Quantum Max Cut on a graph with 5 vertices and 5 edges, with weights

On 5 qubits, hᵢⱼ = (1 − SWAPᵢⱼ)/2 projects on a singlet. Bound the top eigenvalue λ of Σ w hᵢⱼ over the 5 edges:
w = 2 on 1–2, 2–5, 4–5
w = 1 on 2–3, 2–4

Bounds are rounded outwards (lower ones down, upper ones up). Percentages come from the printed bounds, and the share of λ that the matching achieves is rounded down.

Any state's score bounds λ from below. A maximum cut, {1,3,5} | {2,4}, misses 2–4, and scores 7/2 as a product state. Singlets on the matching 1–2, 4–5 leave 1/4 on the other edges, and score 4 + 4/4 = 5.

From above, a star of d edges has Σh ≤ (d+1)/2, so the positive parts of 2⟨h⟩ − 1 form a fractional matching. Its dual, yᵢ + yⱼ ≥ w with y = 2 on {5} and 1 on {1,2} (0 elsewhere), gives λ ≤ (8 + 4)/2 = 6.

Squares of Hermitian operators are nonnegative, and expand by h² = h and {hᵢⱼ, hᵢₖ} = (hᵢⱼ + hᵢₖ − hⱼₖ)/2.
  (4 − 3h₁₂ − (h₂₃ + h₂₅))² = 16 − 12h₁₂ − 5(h₂₃ + h₂₅) − 1.5(h₁₃ + h₁₅) − 0.5h₃₅, weight 4
  (6 − 5h₁₂ − 2h₂₃ − h₂₅)² = 36 − 27.5h₁₂ − 14h₂₃ − 7.5h₂₅ − 5h₁₃ − 2.5h₁₅ − h₃₅, weight 20
  (8 − 3h₂₅ − 7h₄₅)² = 64 − 28.5h₂₅ − 52.5h₄₅ − 10.5h₂₄, weight 7
  (3 − 2(h₂₄ + h₂₅ + h₄₅))² = 9 − 6(h₂₄ + h₂₅ + h₄₅), weight 38
The weighted sum is ≥ 0, with constant 4×16 + 20×36 + 7×64 + 38×9 = 1574. Dropping non-edges, each coefficient of −h should reach 299w:
  1–2: 4×12 + 20×27.5 = 598
  2–3: 4×5 + 20×14 = 300
  2–4: 7×10.5 + 38×6 = 301.5
  2–5: 4×5 + 20×7.5 + 7×28.5 + 38×6 = 597.5, short by 0.5
  4–5: 7×52.5 + 38×6 = 595.5, short by 2.5
Since h ≤ 1, λ ≤ (1574 + 3)/299 < 5.2743.

Diagonalization certifies 5.18769 ≤ λ ≤ 5.18770. Measured from the lower end, the stars are 16% off and these squares 1.7%. At level k of a hierarchy, a semidefinite program finds the best sum of squares of degree-k polynomials in Paulis or swaps:
  Pauli level 1 (10 moments): λ ≤ 6.5001, 25% off
  swap level 1 (25 moments): λ ≤ 5.1891, 0.027% off
  Pauli level 2 (25 moments): λ ≤ 5.18770, <0.001% off
  swap level 2 (25 moments): λ ≤ 5.18770, <0.001% off

Total spin 5/2 scores 0. For each lower total spin S, the top eigenvalue, and its bound from swap level 1 with ⟨hS²⟩ = S(S+1)⟨h⟩ imposed:
  S = 3/2, irrep [4,1], dimension 5 − 1 = 4: x/2 ≈ 3.932, where x⁴ − 16x³ + 81x² − 144x + 80 = 0; bound 3.932
  S = 1/2, irrep [3,2], dimension 10 − 5 = 5: 5.188; bound 5.188
Only S = 1/2 has a bound reaching λ.

By the printed squares alone, the matching achieves 5/5.2743 ≥ 94.7% of λ.